Local energies of the spin-1 XY J₁–J₂ chain with single-ion anisotropy

Each site n ∈ ℤ has a spin Sₙ of length 1 (ħ = 1), and

H = Σₙ [−SˣₙSˣₙ₊₁ − 0.5 (SʸₙSʸₙ₊₁ + SˣₙSˣₙ₊₂) − 0.25 SʸₙSʸₙ₊₂ + 0.25 (Sᶻₙ)²].

Bound the ground-state energy per site, e, by Barta's inequality with Jastrow functions.

Bounds are rounded outwards (lower ones down, upper ones and ⟨H⟩ up), but values after ≈ are rounded to the nearest. Gaps come from the printed bounds.

No off-diagonal element in the z basis is positive. The ground state is then nonnegative, so for any ψ > 0, e is an average of the local energy Hψ/ψ per site over configurations, and at least its minimum. For spins of length s and z component m, put ψ = φ Π √binomial(2s, s + m). A step from m to m ± 1 then contributes s ∓ m in place of a square root. In patterns, +, 0 and − are m = 1, 0 and −1.

For φ = 1 the local energy is −0.5 on the repeated pattern +, −1.5 on 0, −1.25 on +0, −13/12 on ++0, −19/12 on +0− and −1.4375 on ++0−, and a search of all patterns finds nothing lower than −19/12 ≈ −1.5833.

For φ = Πₙ u^(SᶻₙSᶻₙ₊₁), lowering Sᶻₙ and lowering Sᶻₙ₊₁ multiplies φ by u^(−Sᶻₙ₋₁ − Sᶻₙ − Sᶻₙ₊₁ − Sᶻₙ₊₂ + 1); lowering Sᶻₙ and raising Sᶻₙ₊₁, by u^(−Sᶻₙ₋₁ + Sᶻₙ − Sᶻₙ₊₁ + Sᶻₙ₊₂ − 1); lowering Sᶻₙ and lowering Sᶻₙ₊₂, by u^(−Sᶻₙ₋₁ − 2Sᶻₙ₊₁ − Sᶻₙ₊₃); lowering Sᶻₙ and raising Sᶻₙ₊₂, by u^(−Sᶻₙ₋₁ + Sᶻₙ₊₃) (with the values before the move).

pattern | local energy | at u = 24/25
+ | 0.25 − 0.25u⁻⁴ − 0.5u⁻³ | −0.6095
0 | −0.5 − 0.75u⁻¹ − 0.25u | −1.52125
+0 | −0.1875 − 0.03125(u⁻⁴ + u⁴) − 0.25u⁻¹ − 0.75u | −1.2313
+− | 0.25 − 1.5u³ − 0.25u⁴ | −1.2894
+0− | −1/3 − (5/6)u − (5/12)u² | −1.5173
+00− | −0.25 − 0.09375u⁻³ − 1.03125u − 0.125u² | −1.4612

Each piece of the local energy depends on at most five consecutive spins, so a configuration is a path through overlapping words, and the lowest is a cycle. The table shows a few, including the lowest from a search of them all, the pattern 0, so e ≥ −1.52125.

For φ = Πₙ u^((Sᶻₙ)²) v^(SᶻₙSᶻₙ₊₁) w^(SᶻₙSᶻₙ₊₂), lowering Sᶻₙ and lowering Sᶻₙ₊₁ multiplies φ by u^(−2Sᶻₙ − 2Sᶻₙ₊₁ + 2) v^(−Sᶻₙ₋₁ − Sᶻₙ − Sᶻₙ₊₁ − Sᶻₙ₊₂ + 1) w^(−Sᶻₙ₋₂ − Sᶻₙ₋₁ − Sᶻₙ₊₂ − Sᶻₙ₊₃); lowering Sᶻₙ and raising Sᶻₙ₊₁, by u^(−2Sᶻₙ + 2Sᶻₙ₊₁ + 2) v^(−Sᶻₙ₋₁ + Sᶻₙ − Sᶻₙ₊₁ + Sᶻₙ₊₂ − 1) w^(−Sᶻₙ₋₂ + Sᶻₙ₋₁ − Sᶻₙ₊₂ + Sᶻₙ₊₃); lowering Sᶻₙ and lowering Sᶻₙ₊₂, by u^(−2Sᶻₙ − 2Sᶻₙ₊₂ + 2) v^(−Sᶻₙ₋₁ − 2Sᶻₙ₊₁ − Sᶻₙ₊₃) w^(−Sᶻₙ₋₂ − Sᶻₙ − Sᶻₙ₊₂ − Sᶻₙ₊₄ + 1); lowering Sᶻₙ and raising Sᶻₙ₊₂, by u^(−2Sᶻₙ + 2Sᶻₙ₊₂ + 2) v^(−Sᶻₙ₋₁ + Sᶻₙ₊₃) w^(−Sᶻₙ₋₂ + Sᶻₙ − Sᶻₙ₊₂ + Sᶻₙ₊₄ − 1).

pattern | local energy | at u = 23/24, v = 19/21, w = 20/21
+ | 0.25 − 0.25u⁻²v⁻⁴w⁻³ − 0.5u⁻²v⁻³w⁻⁴ | −1.1138
0 | −0.75u²v⁻¹ − 0.375u²w⁻¹ − 0.125u²w − 0.25u²v | −1.4400
+0 | 0.125 − 0.125u⁻²w⁻³ − 0.25v⁻¹w⁻² − 0.75vw⁻² − 0.03125(u²v⁻⁴w + u²v⁴w) − 0.1875u²w⁻¹ | −1.3252
+− | 0.25 − 1.5u⁻²v³w⁻⁴ − 0.25u⁻²v⁴w⁻³ | −1.4315
++−−0 | 0.05 − 0.15(u⁻²v⁻²w³ + w²) − 0.6u⁻²v⁻¹w² − 0.2u⁻²w³ − 0.3v⁻²w² | −1.4339
+++−−− | 0.25 − 0.5(u⁻²v⁻²w + u⁻²v⁻¹) − (1/3)u⁻²v⁻¹w² − (1/12)u⁻²w | −1.4354

With words of seven spins, the search finds no cycle below the pattern 0, so e ≥ −1.4400.

A matrix-product state of bond dimension 16 gives e ≤ −1.3961. Each row below optimizes one factor for every product of z components of its type and of even degree. The factors printed above were simplified, so a row of the same type can do better. A gap is the distance to −1.3961 as a fraction of that bound's depth below the infinite-temperature energy of 1/6.

products | factors | e ≥ | gap | some lowest patterns | ⟨H⟩ in ψ | time
one site | 1 | −1.557 | 10% | 0, +0−, +−0 | −1.372 | 0.01 s
pairs, distance ≤ 1 | 2 | −1.521 | 8.0% | 0, +0−, +−0 | −1.382 | 0.01 s
pairs, distance ≤ 2 | 3 | −1.437 | 2.6% | 0, +−, ++−−0 | −1.3946 | 0.03 s
pairs, distance ≤ 3 | 4 | −1.420 | 1.5% | 0, +−0, +++−−− | −1.39571 | 0.3 s
degree ≤ 4, distance ≤ 2 | 8 | −1.433 | 2.4% | 0, +−, +−00 | −1.3946 | 0.09 s
degree ≤ 4, distance ≤ 3 | 17 | −1.415 | 1.2% | +, 0, +0−+− | −1.39585 | 1 s

So local energies and that state give −1.415 ≤ e ≤ −1.3961. The lower bound comes from the optimized factors of the row “degree ≤ 4, distance ≤ 3”, by a separate certificate that is not printed. For comparison, locally translation-invariant density matrices on four spins give e ≥ −1.4048 (0.07 s), a gap of 0.0087, which is 2.2 times narrower than the 0.0189 of local energies. Altogether, with those density matrices, −1.4048 ≤ e ≤ −1.3961.